Magnetization steps of spins 1/2 on a 10-site fragment of the body-centred cubic lattice

All 10 sites have spin s = 1/2. H = Σ J Sᵢ·Sⱼ over 16 bonds:
J = 1 on 1–3, 1–4, 2–3, 2–4, 3–5, 3–6, 3–7, 3–8, 4–7, 4–8, 5–9, 6–9, 7–9, 7–10, 8–9, 8–10
Bound the lowest energy E(S) of each total spin. With M the total Sᶻ, which M are provably the ground state's in H − hM?

Bounds on E(S) are rounded outwards (lower ones down, upper ones up), and the largest ε is rounded up. Gaps, steps and percentages come from the printed numbers.

The polarized state has E(5) = 16×0.25 = 4. A magnon Σ uᵢS⁻ᵢ lowers this by ε if εuᵢ = Σⱼ J sⱼ(uᵢ − uⱼ). Here Σⱼ J sⱼ is 1 on {1,2,5,6,10}, 3 on {3} and 2 on {4,7,8,9}, which leads to ε(ε − 1)²(ε − 2)(ε² − 3ε + 3/2)(ε⁴ − 9ε³ + (55/2)ε² − 33ε + 25/2) = 0. The largest ε is the top root of ε⁴ − 9ε³ + (55/2)ε² − 33ε + 25/2, just under 3.9513. Magnons are bosons whose hard cores and SᶻSᶻ repulsion (J > 0) only raise the energy, so E(5 − k) ≥ 4 − 3.9513k, and ε is the saturation field.

For S = 2, split H − (12/11)M into solvable pieces, whose minima add up to a lower bound. S(A) sums the spins on the sites A, and a ⊗ b → c gives the sizes of two spins and of their sum. M′ is a piece's own M:
  (3/11) S₇·S₁₀ − (3/11)M′ is least at 1/2 ⊗ 1/2 → 0: (3/11)×(−3/4) − (3/11)×0 = −9/44; likewise S₈·S₁₀
  (1/11) S₃·S(1,5) − (3/22)M′ is least at 1/2 ⊗ 1 → 1/2: (1/11)×(−1) − (3/22)×(1/2) = −7/44; likewise S₃·S(1,6), S₃·S(2,5) and S₃·S(2,6)
  (7/11) S₃·S(1,2,5,6,7,8) is least at 1/2 ⊗ 3 → 5/2: (7/11)×(−2) = −14/11
  (4/11) S₄·S(1,2) − (6/11)M′ is least at 1/2 ⊗ 1 → 1/2: (4/11)×(−1) − (6/11)×(1/2) = −7/11; likewise S₉·S(5,6)
  (5/11) S₄·S(1,2,7,8) is least at 1/2 ⊗ 2 → 3/2: (5/11)×(−3/2) = −15/22; likewise S₉·S(5,6,7,8)
  (1/11) S(3,4)·S(1,2,7) − (3/22)M′ is least at 1 ⊗ 3/2 → 1/2: (1/11)×(−5/2) − (3/22)×(1/2) = −13/44; likewise S(3,4)·S(1,2,8), S(3,9)·S(5,6,7) and S(3,9)·S(5,6,8)
  (3/11) S(4,10)·S(7,8) − (3/11)M′ is least at 1 ⊗ 1 → 0: (3/11)×(−2) − (3/11)×0 = −6/11; likewise S(7,8)·S(9,10)
  (2/11) S(7,8)·S(3,4,9,10) is least at 1 ⊗ 2 → 1: (2/11)×(−3) = −6/11
Bonds in several pieces get their full J: 7/11 + 4×1/11 = 1 on 1–3; 5/11 + 4/11 + 2×1/11 = 1 on 1–4; 7/11 + 2/11 + 2×1/11 = 1 on 3–7; 5/11 + 3/11 + 2/11 + 1/11 = 1 on 4–7; 3×3/11 + 2/11 = 1 on 7–10 (and bonds equivalent by symmetry). The pieces' fields total 6/11 + 4×3/22 = 12/11 on 1, 2, 5, 6; 8×3/22 = 12/11 on 3; 6/11 + 3/11 + 2×3/22 = 12/11 on 4, 9; 3×3/11 + 2×3/22 = 12/11 on 7, 8; 4×3/11 = 12/11 on 10. The sum is −2×9/44 − 4×7/44 − 14/11 − 2×7/11 − 2×15/22 − 4×13/44 − 2×6/11 − 6/11 = −171/22, so at M = S, E(S) ≥ −171/22 + (12/11)S.

A moment bound minimizes ⟨H⟩ requiring only ⟨O†O⟩ ≥ 0 for spin polynomials O of a given degree (at degree 3, scalars and vectors on connected sites), and that S² acts as S(S+1) in the moments used. From degree 2 it also uses two facts about a sector's lowest state: ⟨[H, Sᵢ·Sⱼ×Sₖ]⟩ = 0, and ⟨[O, [H, O]]⟩ ≥ 0 for O = Σ c Sᵢ·Sⱼ. At S = 2 the sizes are 15 (<0.1 s), 124 (<0.1 s) and 309 (0.3 s) moments. Certified bounds on E(S), with the pieces retuned for each S:
S | multiplets | magnons ≥ | pieces ≥ | degree 1 ≥ | degree 2 ≥ | degree 3 ≥ | trial ≤
4 | 9 | 0.048 | 0.000 | −7.555 | 0.048 | 0.048 | 0.049
3 | 35 | −3.903 | −3.450 | −9.834 | −2.778 | −2.767 | −2.766
2 | 75 | −7.854 | −5.591 | −11.336 | −4.737 | −4.718 | −4.716
1 | 90 | −11.806 | −6.000 | −11.545 | −5.714 | −5.705 | −5.703
0 | 42 | −15.757 | −6.000 | −9.460 | −4.986 | −4.974 | −4.973

Relative to the spectrum's width, about 4 + 5.703 = 9.703, the worst gaps to the trial energies are 111% for magnons (at S = 0), 11% for pieces (at S = 0), 78% for degree 1 (at S = 4), 0.22% for degree 2 (at S = 2) and mere rounding for degree 3.

M = S is lowest wherever its trial energy − hS is below the lower bound − hS′ of every other spin S′. That proves these steps below saturation:
  M = 1 between h = 0 and −4.718 + 5.703 = 0.985
  M = 2 between h = −4.716 + 5.705 = 0.989 and −2.767 + 4.716 = 1.949
  M = 3 between h = −2.766 + 4.718 = 1.952 and 0.048 + 2.766 = 2.814
  M = 4 between h = 0.049 + 2.767 = 2.816 and 4 − 0.049 = 3.951
The widest of these, at 4/5 of the full M, spans 29% of the saturation field. With the upper and lower bounds swapped, the same test shows that S = 0 is never lowest at any h ≥ 0. The graph is bipartite, so Lieb–Mattis gives S = 1 at h = 0 without any numerics.